Bottom of the lowest band, from local energies, in a simple cubic lattice with space group P4̄3n

A particle in the infinite continuum has H = −∇² + V, where

V = −5 C₁ − 5 C₂
C₁ = cos 2x cos y − cos 2x cos z + cyclic
C₂ = sin 2x sin y sin z + cyclic

Lengths are in units of a/2π and energies of (2πħ/a)²/2m, for a cube of side a. Reciprocal vectors G = (h, j, l) have integer entries, and |G|² = h² + j² + l². Bound the least energy E₀, which is measured from V's mean. “+ cyclic” adds the two images, under x → y → z → x, of all the terms before it in its sum.

Bounds and percentage ranges are rounded outwards (lower limits down, upper ones up). Percentages come from the printed numbers.

Term by term V ≥ −(5×6 + 5×3) = −45, and subdividing the cell proves V ≥ v = −20.1. To improve on E₀ ≥ −20.1, write H = (∇ + ∇S)†·(∇ + ∇S) + ε, with S real and periodic. Here ε = V + ∇²S − |∇S|² is the local energy of exp(−S). The first term is nonnegative and annihilates exp(−S), so min ε ≤ E₀ ≤ max ε (Barta).

Build S from C₁ and C₂. Each symmetrized wave C below has −∇²C = tC, so its coefficient in ∇Cᵢ·∇Cⱼ is that in CᵢCⱼ times (tᵢ + tⱼ − t)/2.

wave | t | size at most
C₁ | 5 | 6
C₂ | 6 | 3
C₃ = cos(x + y) + cos(x − y) + cyclic | 2 | 6
C₄ = cos 2x + cos 2y + cos 2z | 4 | 3
C₅ = cos 2x cos y cos z + cyclic | 6 | 3
C₆ = cos(2x + 2y) + cos(2x − 2y) + cyclic | 8 | 6
C₇ = cos 3x cos y + cos 3x cos z + cyclic | 10 | 6
C₈ = cos 2x cos 2y cos 2z | 12 | 1
C₉ = cos 3x cos 2y cos z + cos 3x cos y cos 2z + cyclic | 14 | 6
C₁₀ = cos 4x + cos 4y + cos 4z | 16 | 3
C₁₁ = cos 4x cos y cos z + cyclic | 18 | 3
C₁₂ = cos(3x + 3y) + cos(3x − 3y) + cyclic | 18 | 6
C₁₃ = cos 4x cos 2y + cos 4x cos 2z + cyclic | 20 | 6
C₁₄ = sin 4x sin 2y sin z − sin 4x sin y sin 2z + cyclic | 21 | 6
C₁₅ = cos 3x cos 3y cos 2z + cyclic | 22 | 3
C₁₆ = cos 4x cos 2y cos 2z + cyclic | 24 | 3

C₁² = 3/2 − (3/4) C₃ + (1/2) C₄ + 2 C₅ − (1/2) C₆ − (1/2) C₇ − 3 C₈ + C₉ + (1/2) C₁₀ − C₁₁ − (1/4) C₁₂ + (1/4) C₁₃, so |∇C₁|² = 15/2 − 3 C₃ + (3/2) C₄ + 4 C₅ − (1/2) C₆ + 3 C₈ − 2 C₉ − (3/2) C₁₀ + 4 C₁₁ + C₁₂ − (5/4) C₁₃
C₁C₂ = (1/4) C₁₄, so ∇C₁·∇C₂ = −(5/4) C₁₄
C₂² = 3/8 + (1/8) C₃ − (1/4) C₄ − (1/4) C₅ + (1/16) C₆ − (1/4) C₇ + (1/4) C₉ − (1/8) C₁₀ + (1/8) C₁₂ + (1/8) C₁₃ − (1/4) C₁₅ − (1/8) C₁₆, so |∇C₂|² = 9/4 + (5/8) C₃ − C₄ − (3/4) C₅ + (1/8) C₆ − (1/4) C₇ − (1/4) C₉ + (1/4) C₁₀ − (3/8) C₁₂ − (1/2) C₁₃ + (5/4) C₁₅ + (3/4) C₁₆

For S = s₁C₁ + s₂C₂, ε has mean −7.5 s₁² − 2.25 s₂², and its terms include C₁ times −5 − 5 s₁ and C₂ times −5 − 6 s₂.

The coefficients −1 and −5/6 would make ∇²S cancel V. Tuned for a term-by-term estimate, S = −0.22 C₁ − 0.48 C₂ gives
ε = −0.8814 − 3.9 C₁ − 2.12 C₂ + 0.0012 C₃ + 0.1578 C₄ − 0.0208 C₅ − 0.0046 C₆ + 0.0576 C₇ − 0.1452 C₈ + 0.1544 C₉ + 0.015 C₁₀ − 0.1936 C₁₁ + 0.038 C₁₂ + 0.1757 C₁₃ + 0.264 C₁₄ − 0.288 C₁₅ − 0.1728 C₁₆.
The waves add up to at most 36.623 in size, so E₀ ≥ −37.51, which is no better than v.

Tuned for the true minimum, S = −0.46 C₁ − 0.21 C₂ gives
ε = −1.686225 − 2.7 C₁ − 3.74 C₂ + 0.6072375 C₃ − 0.2733 C₄ − 0.813325 C₅ + 0.1002875 C₆ + 0.011025 C₇ − 0.6348 C₈ + 0.434225 C₉ + 0.306375 C₁₀ − 0.8464 C₁₁ − 0.1950625 C₁₂ + 0.28655 C₁₃ + 0.2415 C₁₄ − 0.055125 C₁₅ − 0.033075 C₁₆.
At (0, π/2, π), ε ≈ −10.80, and subdivision proves −11.12 ≤ ε ≤ 10.9 everywhere.

Since min ε is concave in S, it can be maximized numerically, and then proved by subdivision. The listed waves join S in order of their terms' sizes in the last ε above. The shortfall is measured from the upper end of −8.864 ≤ E₀ ≤ −8.863, which Ritz's method and a Schur complement give in 577 fully symmetric functions (the ground state is positive, so it has that symmetry).

waves in S | rounded coefficients of C₁, C₂ | E₀ ≥ | relative shortfall | time
C₁ and C₂ | −0.46, −0.20 | −11.12 | 25% | 0.8 s
+ C₃, C₉ | −0.52, −0.22 | −9.97 | 12% | 0.6 s
+ C₅, C₁₁, C₁₃ | −0.60, −0.23 | −9.56 | 7.9% | 0.7 s
+ C₄, C₈, C₁₀, C₁₂, C₁₄ | −0.59, −0.29 | −9.31 | 5.0% | 0.9 s
+ C₆, C₇, C₁₅, C₁₆ | −0.59, −0.34 | −9.27 | 4.6% | 1.1 s

The dual of the first row minimizes the energy over densities subject only to the uncertainty relation ⟨−∇²⟩ ≥ (25/4) ⟨C₁⟩²/⟨15/2 − 3 C₃ + (3/2) C₄ + 4 C₅ − (1/2) C₆ + 3 C₈ − 2 C₉ − (3/2) C₁₀ + 4 C₁₁ + C₁₂ − (5/4) C₁₃⟩ and those for other mixtures of C₁ and C₂. These means are uncertified:

mean of | relaxed density | ground state
C₁ | 2.9 | 2.7
C₂ | 0.001 | 0.008
−∇² | 3.3 | 4.9

Second-order perturbation theory gives −5²×(3/2)/5 − 5²×(3/8)/6 ≈ −9.063, which is provably too low, by 2.2% to 2.3% of |E₀|.